Replacing an exponential by a rational function for a Gaussian well on the half-line

(a) A particle on the half-line x > 0, with ψ(0) = 0, has H = −d²/dx² + V with V = 4x² − 20e^(−x²) (ħ²/2m = 1). E₀ is its lowest energy. Enclose E₀ using only rational arithmetic for the lower bound.
(b) As in (a), with V = 4x² − 80e^(−x²).

Bounds are rounded outwards (lower ones down, upper ones up). Gaps and percentages come from the rounded numbers as printed.

(a) Writing ψ = xf(x) makes f a radial function in 3 dimensions, with ∇²f = f″ + 2f′/x and weight x².

For real W(x), integrating ‖f′ + Wf‖² by parts gives H = A†A + U, with A = d/dx + W and U = V + div W − W², where div W = W′ + 2W/x (it is enough to treat f that vanish near x = 0). As A†A ≥ 0, E₀ ≥ inf U, and a number lies under U if the difference can be written with no negative term. Cutting the series of e^(x²) makes the well deeper, so V may be replaced by a rational function under it.

With V ≥ 4x² − 20/(1 + x²) and W = 16x/(x² + 4),
  div W − W² = −48(5x² − 4)/(x² + 4)²
  (x² + 1)(x² + 4)²(U + 8) = 4x⁸ + 44x⁶ − 92x⁴ + 48x² = x²(x² − 1)²(4x² + 48) + 4x⁶ ≥ 0
so E₀ ≥ −8.

With V ≥ 4x² − 20/(1 + x² + x⁴/2) and W = 52x/(3(x² + 4)),
  div W − W² = −52(7x − 6)(7x + 6)/(9(x² + 4)²)
  (x² + 4)²(x⁴ + 2x² + 2)(U + 141/20) = 4x¹⁰ + 941x⁸/20 − 1379x⁶/18 + 3013x⁴/90 − 172x²/45 + 8/5 = (x² − 3/4)²(4x⁶ + 1061x⁴/20 + 257x²/360 + 128/45) + 1789x⁴/960 + 247x²/5760 ≥ 0
so E₀ ≥ −141/20 = −7.05.

With V ≥ 4x² − 20/(1 + x² + x⁴/2 + x⁶/6) and W = 53x/(3(x² + 4)),
  div W − W² = −106(25x² − 18)/(9(x² + 4)²)
  (x² + 4)²(x⁶ + 3x⁴ + 6x² + 6)(U + 174/25) = 4x¹² + 1274x¹⁰/25 − 7624x⁸/225 + 4262x⁶/75 + 2644x⁴/75 − 5132x²/75 + 504/25 = (x² − 1/2)²(4x⁸ + 1374x⁶/25 + 208x⁴/15 + 3664x²/75 + 2016/25) + 1397x⁸/225 + 81x⁶/10 ≥ 0
so E₀ ≥ −174/25 = −6.96.

Upper bound. With the true V, f = e^(−ax²/2) has ⟨H⟩ = 3a/2 + 6/a − 20(a/(a + 1))^(3/2), least near a = 3.91. For a = 4, E₀ ≤ 6 + 3/2 − 20(4/5)^(3/2) = 15/2 − 32√5/5 < −6.810.

So −6.960 ≤ E₀ ≤ −6.810, a gap of 2.6% of the kinetic energy (5.84). Numerically (uncertified) E₀ ≈ −6.8382. On the same scale the lower bounds −8.000, −7.050 and −6.960 miss it by 20%, 3.6% and 2.1%, and the upper by 0.48%.

(b) With V ≥ 4x² − 80/(1 + x²) and W = 16x/(x² + 2),
  div W − W² = −48(5x² − 2)/(x² + 2)²
  (x² + 1)(x² + 2)²(U + 1401/25) = 4x⁸ + 1901x⁶/25 − 39x⁴/5 + 8x²/25 + 4/25 = (x² − 1/5)²(4x⁴ + 48x² + 4) + 741x⁶/25 + 181x⁴/25 ≥ 0
so E₀ ≥ −1401/25 = −56.04.

With V ≥ 4x² − 80/(1 + x² + x⁴/2) and W = 17x/(x² + 2),
  div W − W² = −34(8x² − 3)/(x² + 2)²
  (x² + 2)²(x⁴ + 2x² + 2)(U + 441/8) = 4x¹⁰ + 633x⁸/8 + 459x⁶/4 + 935x⁴/4 − 66x² + 5 = (1089/5)(x² − 5/33)² + 4x¹⁰ + 633x⁸/8 + 459x⁶/4 + 319x⁴/20 ≥ 0
so E₀ ≥ −441/8 = −55.125.

With V ≥ 4x² − 80/(1 + x² + x⁴/2 + x⁶/6) and W = 101x/(3(x² + 4)),
  div W − W² = −202(49x² − 18)/(9(x² + 4)²)
  (x² + 4)²(x⁶ + 3x⁴ + 6x² + 6)(U + 219/4) = 4x¹² + 395x¹⁰/4 − 11287x⁸/36 + 187x⁶/6 + 1763x⁴/6 + 760x²/3 = x²(x² − 2)²(4x⁶ + 459x⁴/4 + 4661x²/36 + 190/3) + 481x⁶/18 + 527x⁴/18 ≥ 0
so E₀ ≥ −219/4 = −54.75.

Upper bound. With the true V, f = e^(−ax²/2) has ⟨H⟩ = 3a/2 + 6/a − 80(a/(a + 1))^(3/2), least near a = 7.97. For a = 8, E₀ ≤ 12 + 3/4 − 80(8/9)^(3/2) = 51/4 − 1280√2/27 < −54.294.

So −54.750 ≤ E₀ ≤ −54.294, a gap of 3.8% of the kinetic energy (11.9). Numerically (uncertified) E₀ ≈ −54.3179. On the same scale the lower bounds −56.040, −55.125 and −54.750 miss it by 14%, 6.8% and 3.6%, and the upper by 0.20%.